# Onsager's bound, improved by the squares of the random-phase approximation: the π and unpaired electrons of the radical [C]1=NCO1

The radical C₂H₂NO (SMILES [C]1=NCO1, with its heavy atoms numbered from the left). Bond lengths in Å: C1–N 1.28. We keep 5 electrons in 4 delocalized ROHF/6-31G orbitals of the doublet, named by their main parts, and freeze the other 24. Filled in the mean field: 1 = p(O) + π(C1–N), 2 = p(O) − π(C1–N). Half filled: 3 = sp(C1). Empty: 4 = π*(C1–N).

H = Σ h_pq E_pq + ½ Σ (pq|rs) (E_pq E_rs − δ_qr E_ps), where E_pq = a†_p↑ a_q↑ + a†_p↓ a_q↓. It is defined by these rounded integrals, in millihartree, with h_pq = h_qp and (pq|rs) = (qp|rs) = (rs|pq). Any others are zero.
h11 = −2232, h22 = −1922, h33 = −1945, h44 = −1713, h12 = −66, h14 = −45, h24 = 122
(11|11) = 549, (11|22) = 404, (11|33) = 369, (11|44) = 391, (22|22) = 455, (22|33) = 353, (22|44) = 446, (33|33) = 603, (33|44) = 457, (44|44) = 516
(12|12) = 129, (13|13) = 11, (14|14) = 68, (23|23) = 10, (24|24) = 128, (34|34) = 36
(11|12) = 119, (11|14) = −33, (11|24) = −79, (22|12) = −20, (22|14) = −28, (22|24) = 51, (33|12) = −37, (33|14) = 77, (33|24) = −70, (44|12) = −64, (44|14) = 38, (44|24) = 13
(12|14) = −48, (12|24) = −65, (13|23) = −8, (13|34) = 16, (14|24) = −42, (23|34) = −15

Proved bounds are rounded outwards, the gaps between them come from the printed numbers, and a number after “at most” is rounded up. Means, estimates and other approximate numbers below are rounded one at a time, so a list of them can miss its exact total in the last digit, and one that shows as zero may just be small. The bounds and gains that are used to compare choices come from unrounded coefficients, so a proof with rounded ones can differ from them. Choices that are combined are tuned again together, so their gains do not simply add.

The aim is to bound the lowest energy E of 5 electrons from below, by writing H as nonnegative operators plus a one-electron operator. Write E12 for E_pq with p = 1 and q = 2, n1 = E11, T12 = E12 + E21 and |A|² = A†A.

## The repulsion as a sum of squares

Measure the densities from their mean-field values: δn1 = n1 − 2, δn2 = n2 − 2, δn3 = n3 − 1 and δn4 = n4. Let X_pq be δn_p for p = q and T_pq for p < q, and W = ½ Σ (pq|rs) X_pq X_rs, summed over p ≤ q and r ≤ s. Then H − W = Σ h_pq E_pq + J − S. Here J is the mean field's Hartree potential less its Hartree energy, and S = ½ Σ (pr|rq) E_pq is the self-interaction:
J = −5369.5 + 2275 n1 + 2071 n2 + 2047 n3 + 2131 n4 + 161 T12 − 45 T14 − 126 T24
S = 378.5 n1 + 361 n2 + 330 n3 + 374 n4 + 24.5 T12 − 22 T14 + 0.5 T24

Completing the square in each X in turn (a Cholesky factorization) writes W as a sum of squares of Hermitian operators, whose weights are all positive: δn1 275, δn2 79, δn3 156, δn4 19, T12 4.3, T13 5.5, T14 0.59, T23 2.1, T24 0.60, T34 5.0. Dropping W, as Onsager did, leaves
H ≥ −5369.5 − 335.5 n1 − 212 n2 − 228 n3 + 44 n4 + 70.5 T12 − 68 T14 − 4.5 T24
A one-electron operator is least when the lowest eigenvectors of its matrix are filled with two electrons each. Its eigenvalues, rounded down, are −376.2, −228, −184.3 and 56.8, so E ≥ −5369.5 − 2·376.2 − 2·228 − 184.3 = −6762.2. Here and below, weights and slacks are shown rounded, but the weights' signs and the bounds on the eigenvalues were checked in exact arithmetic.

## A trial state

H is small enough to diagonalize numerically, so we use the ground state and its energy to choose a short trial state, allowing up to seven configurations and 26 determinants in all. For an upper bound, mix these configurations, where |22↑0⟩ means a†_1↑ a†_1↓ a†_2↑ a†_2↓ a†_3↑ acting on the vacuum, and so on:
φ1 = |22↑0⟩
φ2 = |20↑2⟩
φ3 = |↑↓↑2⟩ − |↓↑↑2⟩
φ4 = |02↑2⟩
φ5 = |2↑↓↑⟩ − |2↓↑↑⟩
φ6 = |↑2↓↑⟩ − |↓2↑↑⟩
The determinant |22↑0⟩ has the energy −2·2232 − 2·1922 − 1945 + 549 + 455 + 4·404 + 2·369 + 2·353 − 2·129 − 11 − 10 = −6468. By the Slater–Condon rules, the lower triangle of ⟨φi|H + 6468|φj⟩ is
φ1: 0
φ2: 128, 731
φ3: 84, −132, 2119
φ4: 68, 129, −410, 1326
φ5: −23, 60, 155, −48, 554
φ6: 24, −65, 118, −95, 62, 1008
Take ψ = 100 φ1 − 18 φ2 − 6 φ3 − 5 φ4 + 7 φ5 − 3 φ6. Then ⟨ψ|H + 6468|ψ⟩ = −356602 and ⟨ψ|ψ⟩ = 10537, so E ≤ −6468 − 356602/10537 ≤ −6501.8.

## Where the slack is

Dropping W treats every X as if it could stay at zero. But in |22↑0⟩ a transition density T_ia, from an orbital i to an emptier orbital a, has ⟨T_ia²⟩ = n_i − n_a, so the loss should be near ½ Σ (n_i − n_a)(ia|ia) = 0.5·11 + 68 + 0.5·10 + 128 + 0.5·36 = 224.5. The bounds are in fact about 260.4 apart, of which ⟨W⟩ in ψ is 164.1, and 96.2 is the one-electron operator's mean in ψ above its minimum. Rounding accounts for the remaining 0.1.

## Squares that nearly vanish on the ground state

The de-excitation E_ia gives zero on the mean-field state, so a square built around it wastes little. With a little T_ia added, w E_ia + c T_ia = (w + c) E_ia + c E_ai has the form of an annihilation operator of the random-phase approximation. For any C = Σ c_pq X_pq and w > 0,
|w E_ia + C|²/w = w E_ai E_ia + ½ (T_ia C + C T_ia) + C²/w + ½ [E_ai − E_ia, C].
The two middle terms come out of W. The commutator is a one-electron operator, by [E_pq, E_rs] = δ_qr E_ps − δ_ps E_rq. The first term has to be paid for by the gap between the two orbitals' levels, which are the coefficients of n_i and n_a in the bound on H above. The operator E_ai E_ia is at most 2, and vanishes if a is empty or i is full, so for any split w = u + v with u, v ≥ 0,
2u (2 − n_i) + 2v n_a − w E_ai E_ia ≥ 0.
Subtracting this from H raises level i by 2u and lowers level a by 2v. For an estimate take C = c T_ia alone. It uses up the term ½ K T_ia² of W, where K = (ia|ia), when c + c²/w = K/2, and its commutator c (n_a − n_i) then gains c for each electron that i has more than a. The levels meet when 2w + 2c reaches their gap Δ, which gives c = KΔ/(2K + 2Δ).

| excitation i → a | K | Δ | c | w | estimated gain |
| --- | --- | --- | --- | --- | --- |
| 1 → 3 | 11 | 107.5 | 5 | 49 | 5 |
| 1 → 4 | 68 | 379.5 | 29 | 161 | 58 |
| 2 → 3 | 10 | −16 | none | none | none |
| 2 → 4 | 128 | 256 | 42.7 | 85 | 85 |
| 3 → 4 | 36 | 272 | 16 | 120 | 16 |

Excitations that share an orbital have to share its distance from the Fermi level, so begin with the best set that share none, leaving out any that gains under a tenth as much as the largest. That is 2 → 4 alone, for an estimated gain of 85. Once T_ia² is used up, W can stay positive only if its other terms with T_ia go too. So each further X_pq enters C with about (ia|pq)/(1 + 2c/w), less whatever any other squares already take of that coupling. Since all the levels have to fit around one Fermi level, we take w and its split into u and v from a numerical optimization of every coefficient, and then tune them to suit this rule for C.

For 2 → 4 take u = 0 and v = 49:
98 n4 − 49 E42E24 ≥ 0
|49 E24 + C24|²/49 ≥ 0, with C24 = 36.5 T24 − 32 δn1 + 20 δn2 − 28 δn3 + 5 δn4 − 26 T12 − 17 T14
½ [E42 − E24, C24] = −36.5 n2 + 36.5 n4 + 8.5 T12 − 13 T14 + 7.5 T24

Subtract all these nonnegative operators from H. An exact Cholesky factorization confirms that what remains of W is still a sum of squares. Its terms in the T_ia² are roughly
5.5 T13² + 28 T14² + 5.0 T23² + 0.31 T24² + 18 T34²
Dropping it leaves
H ≥ −5369.5 − 335.5 n1 − 175.5 n2 − 228 n3 − 90.5 n4 + 62 T12 − 55 T14 − 12 T24
Its eigenvalues, rounded down, are −365.3, −228, −164.3 and −72.1, so E ≥ −5369.5 − 2·365.3 − 2·228 − 164.3 = −6720.4.

The lower bound is at most 218.6 below the upper bound. Evaluating each nonnegative part in ψ shows where that slack lies.

| part | slack |
| --- | --- |
| the bound on E42E24 | 5.3 |
| the square for 2 → 4 | 24.2 |
| what remains of W | 75.8 |
| the one-electron part | 113.2 |
| rounding of the total and of the rows above | 0.1 |

## What to add next

- A square for another excitation takes its exchange integral out of W, but competes for the same gaps.
- The bound on E_ai E_ia is loose when both electrons have moved from i to a. Squares of pair operators can put that slack to use. A plain square leaves a loss of K − 2c = K²/(K + Δ), which is roughly twice the pair's true correlation energy, so they should win back about half of that.
- Any sum q of the δn is an integer, so q(q + 1) ≥ 0 and q(q − 1) ≥ 0. Subtracting a multiple of the first spends some of W to lower those orbitals' levels, and of the second to raise them, which can leave more room for u and v.
- A leftover term in T_ia lets the one-electron part mix i and a without paying any repulsion. Centring the squares on another density adds that density's potential, which can cancel the term.

With every coefficient optimized numerically, the inequalities used so far would give about −6718.7. The table has a selection of candidates. The last column is how much each candidate would add to that, optimized in the same way (computed, not proved).

| candidate | evidence | gain |
| --- | --- | --- |
| a square for 1 → 3 | what remains of W's T13² term is 6 in ψ, and level 3 is now 108 above level 1 | 3.5 |
| a square for 1 → 4 | what remains of W's T14² term is 49 in ψ, and level 4 is now 245 above level 1 | 50.6 |
| a square for 2 → 3 | what remains of W's T23² term is 5 in ψ, and level 3 is now 53 below level 2 | 0.9 |
| a square for 3 → 4 | what remains of W's T34² term is 18 in ψ, and level 4 is now 138 above level 3 | 21.0 |
| pair squares for 2 → 4 | ½ K²/(K + Δ) ≈ 21.3 | 11.2 |
| a downward shift of level 2 | now at −176 | 0.5 |
| a downward shift of level 3 | now at −228 | 0.0 |
| an upward shift of level 3 | now at −228 | 67.7 |
| an upward shift of level 4 | now at −91 | 0.6 |
| new centres | T14 has the coefficient −55, and level 4 is now 245 above level 1 | 98.8 |

Go through the best candidates in order of gain, keeping each that still adds enough to those already kept, up to three now and two more in a second and last round. What counts as enough is set afresh in each round, from its best gain and the distance to the upper bound. Take new centres and a square for 1 → 4, for a bound of about −6572.9. We also tried an upward shift of level 3 on top of the first, but the gain was only 2.7. We also tried a square for 3 → 4 on top of the two taken, but the gain was only 7.4.

After that the others would add: a square for 1 → 3, 1.7; a square for 2 → 3, 0.9; a square for 3 → 4, 7.4; pair squares for 2 → 4, 10.5; a downward shift of level 2, 1.1; a downward shift of level 3, 0.0; an upward shift of level 3, 6.2; an upward shift of level 4, 0.8.

Take pair squares for 2 → 4 and a square for 3 → 4 as well, for a bound of about −6554.1.

## The improved proof

Start again from Onsager's form of H, with new weights and with operators D in place of the C. The weights are found as before, and the D follow the same rule as the C. With that rule and the rounding, the proof can fall short of the optimized bound.

With the pair operator P_p = a_p↓ a_p↑, the bound on E_ai E_ia still holds after subtracting 2u |P_i†|² + 2v |P_a|². Put in their place 2u |P_i† + t P_a†|² + 2v |P_a + t P_i|², which nearly vanish if −t is near the amplitude for moving the pair from i to a. Since 2 (P_a†P_i + P_i†P_a) = T_ia² − 2 E_ai E_ia + n_a − n_i, 2|P_i|² ≤ n_i and 2|P_a†|² ≤ 2 − n_a, that gives
2u (2 − n_i) + 2v n_a + ½ s (T_ia² + n_a − n_i) + u t² (2 − n_a) + v t² n_i − w E_ai E_ia ≥ 0,
where s = 2 (u + v) t and w = u + v + s. We round u t² and v t² up.

For 2 → 4 take u = 0, v = 60 and s = 30, so that t ≈ 0.25:
−11.2 n2 + 135 n4 + 15 T24² − 90 E42E24 ≥ 0
|90 E24 + D24|²/90 ≥ 0, with D24 = 34.2 T24 − 50 δn1 + 27 δn2 − 33 δn3 + 12 δn4 − 43 T12 − 13.8 T14
½ [E42 − E24, D24] = −34.2 n2 + 34.2 n4 + 6.9 T12 − 21.5 T14 + 7.5 T24

For 1 → 4 take u = 68 and v = 0:
272 − 136 n1 − 68 E41E14 ≥ 0
|68 E14 + D14|²/68 ≥ 0, with D14 = 23.5 T14 − 28 δn1 − 12 δn2 + 39 δn3 + 25 δn4 − 36 T12 − 10.4 T24
½ [E41 − E14, D14] = −23.5 n1 + 23.5 n4 + 5.2 T12 − 26.5 T14 − 18 T24

For 3 → 4 take u = 0 and v = 12:
24 n4 − 12 E43E34 ≥ 0
|12 E34 + D34|²/12 ≥ 0, with D34 = 9.8 T34 + 6 T13 − 6 T23
½ [E43 − E34, D34] = −9.8 n3 + 9.8 n4 + 3 T14 − 3 T24

To recentre, replace each X by X − x in the D and in what remains of W, and each E_ia in its square by E_ia − x_ia/2. These squares stay nonnegative, and the commutators don't change. The x are tuned numerically along with the weights, and x_ia tends to have the opposite sign to the leftover coefficient of T_ia:
−0.06 for δn1, −0.22 for δn2, 0.14 for δn3, 0.12 for δn4, −0.24 for T12, −0.12 for T14, −0.12 for T24
The old squares minus the new ones is linear in the X, and joins the one-electron part. It is Σ (pq|rs) x_pq (X_rs − ½ x_rs) + ½ Σ (w − 2s) x_ia (T_ia − ½ x_ia). That comes to
57.5546 − 38.36 n1 − 19.36 n2 + 47.5 n3 + 13.56 n4 − 33 T12 + 27.8 T14 − 11.24 T24

Subtract all these nonnegative operators from H. An exact Cholesky factorization confirms that what remains of W is still a sum of squares. Its terms in the T_ia² are roughly
2.5 T13² + 0.26 T14² + 2.0 T23² + 0.21 T24² + 0.20 T34²
Dropping it leaves
H ≥ −5583.9454 − 214.36 n1 − 185.96 n2 − 170.7 n3 − 168.94 n4 + 25.4 T12 + 4.8 T14 − 2.24 T24
Its eigenvalues, rounded down, are −229.8, −171.2, −170.7 and −168.4, so E ≥ −5583.9454 − 2·229.8 − 2·171.2 − 170.7 = −6556.6454.

The lower bound is at most 54.9 below the upper bound. Evaluating each nonnegative part in ψ shows where that slack lies.

| part | slack |
| --- | --- |
| the bound on E42E24 | 3.6 |
| the square for 2 → 4 | 5.6 |
| the bound on E41E14 | 1.0 |
| the square for 1 → 4 | 12.2 |
| the bound on E43E34 | 1.6 |
| the square for 3 → 4 | 10.7 |
| what remains of W | 14.9 |
| the one-electron part | 5.3 |

## Result

So, rounding outwards, −6556.7 ≤ E ≤ −6501.8 is proved for this Hamiltonian. The window is 54.9 millihartree wide, against the 33.8 by which the upper bound lies below the mean-field determinant. Diagonalizing in floating point gives E ≈ −6502.1, which isn't part of the proof.